The monomer–dimer gas on the stacked kagome lattice with two types of bond

The infinite stacked kagome lattice has sites A, B and C in each cell (r₁,r₂,r₃). With a bare letter meaning cell 0, the bonds of type 1 are the translates of A–A(0,0,1), A–B, A–C, B–B(0,0,1), B–C and C–C(0,0,1); those of type 2 are the translates of A–B(−1,0,0), A–C(0,−1,0) and B–C(1,−1,0). Dimers cover bonds, no two sharing a site, with activity 2z on type 1 and z on type 2, where z = 1/4. Bound the pressure p = lim (ln Z)/N per site.

Bounds are rounded outwards (lower ones down, upper ones up). Gaps and percentages come from the printed numbers.

By Heilmann–Lieb the matching polynomial's roots are real, with squares x ≤ 4×9 = 36, as a path continues along bonds of total weight at most 9. So p is the mean of g(x) = ½ ln(1 + (1/4)x), whose derivatives alternate in sign. By Godsil, ⟨xᵏ⟩ counts closed walks of length 2k on the tree of self-avoiding paths, each outward step weighted by its activity over z.

From any site, the paths of 1, 2, … steps weigh 10, 82, 656, 5120, 39456, and the closed walks of 2, 4, … steps 10, 10² + 4×2×8 + 2×9 = 182, 10³ + 2×10×82 + 4×2×8² + 2×9² + 656 = 3970, then 94678 and 2381170.
With two rings of 3 bonds per cell, of total weight 9, the mean first departs from that on the tree of all non-reversing paths at k = 3: 3988 − 6×9/3 = 3970.

For k = 0, 1, …, the moments mₖ = ⟨xᵏ⟩ begin 1, 10, 182, 3970, 94678, 2381170, 62037686, 1657465890. The means of (36 − x)xᵏ begin 26, 178, 2582, 48242, 1027238, 23684434.

A Gauss, Radau or Lobatto rule replaces the spectrum by a few weighted nodes with the same moments up to order K, fixing none, one or both ends of x's range as nodes. The others are the roots of a polynomial that is orthogonal under the weight which vanishes at those ends. The rule integrates a Hermite interpolant of g, whose remainder has one sign, so rules with a node at 0 give lower bounds and the others upper bounds.
K = 1: Lobatto gives (13/18) g(0) + (5/18) g(36), so p ≥ 0.319.
   Gauss gives g(10), so p ≤ 0.627.
K = 2: Radau gives (41/91) g(0) + (50/91) g(91/5), so p ≥ 0.470.
   Radau gives (338/379) g(89/13) + (41/379) g(36) ≈ 0.445 + 0.125, so p ≤ 0.570.
K = 3: Lobatto gives 0.3814 g(0) + 0.5709 g(1291/89) + (274/5739) g(36) ≈ 0 + 0.437 + 0.055, so p ≥ 0.492.
   Gauss, from the roots of 41x² − 1075x + 3288, gives 0.66240 g(3.5353) + 0.337602 g(22.6842) ≈ 0.20975 + 0.32035, so p ≤ 0.531.
K = 4: Radau, from the roots of 411x² − 14015x + 91906, gives 0.2890 g(0) + 0.48512 g(8.8595) + 0.225913 g(25.2403) ≈ 0 + 0.28326 + 0.22470, so p ≥ 0.507.
   Radau, from the roots of 633x² − 14191x + 34292, gives 0.59285 g(2.7550) + 0.385082 g(19.6636) + 0.022072 g(36) ≈ 0.155323 + 0.342269 + 0.025411, so p ≤ 0.524.
K = 5: Lobatto, from the roots of 60011x² − 1821485x + 10157436, gives 0.2593 g(0) + 0.45835 g(7.3622) + 0.27202 g(22.990) + 0.01032 g(36) ≈ 0 + 0.23926 + 0.25967 + 0.01188, so p ≥ 0.5108.
   Gauss, from the roots of 13279x³ − 556405x² + 5685584x − 8307760, gives 0.47600205 g(1.7476203) + 0.36267910 g(13.362182) + 0.16131885 g(26.791320) ≈ 0.0862734 + 0.2662065 + 0.1646209, so p ≤ 0.5172.

Gaps are relative to the last row's midpoint, p ≈ 0.514, and K = 9 is skipped.
K | p ≥ | p ≤ | gap/p
6 | 0.5132 | 0.5160 | 0.54%
7 | 0.5137 | 0.5150 | 0.25%
8 | 0.51420 | 0.51473 | 0.10%
10 | 0.51438 | 0.51449 | 0.021%
11 | 0.514400 | 0.514449 | 0.0095%
These rules and 11 exact moments took 2 s. The Mayer series begins 5/4 − 91/32 + 1985/192 − 47339/1024 ≈ −37.48, with growing terms. At K = 8, knowing only x ≤ 72 gives p ≤ 0.51483, and having no ceiling p ≤ 0.51493, which multiply the gap by 1.2 and 1.4.

The covered share of the sites is ρ = ⟨zx/(1 + zx)⟩. Its derivatives in x alternate too, and the rules without the top node are Padé approximants. These are the first few.
ρ ≤ 10z/(1 + 10z) ≤ 0.7143
ρ ≥ 50z/(5 + 91z) ≥ 0.4504
ρ ≤ (410z + 3288z²)/(41 + 1075z + 3288z²) ≤ 0.5978
ρ ≥ (4110z + 65348z²)/(411 + 14015z + 91906z²) ≥ 0.5292
ρ ≤ (132790z + 3147272z² + 8307760z³)/(13279 + 556405z + 5685584z² + 8307760z³) ≤ 0.5643
K = 11 gives 0.55260 ≤ ρ ≤ 0.55300. The Bethe approximation, which ignores rings, gives p ≈ 0.51493, and that lies 0.094% of p above the upper bound.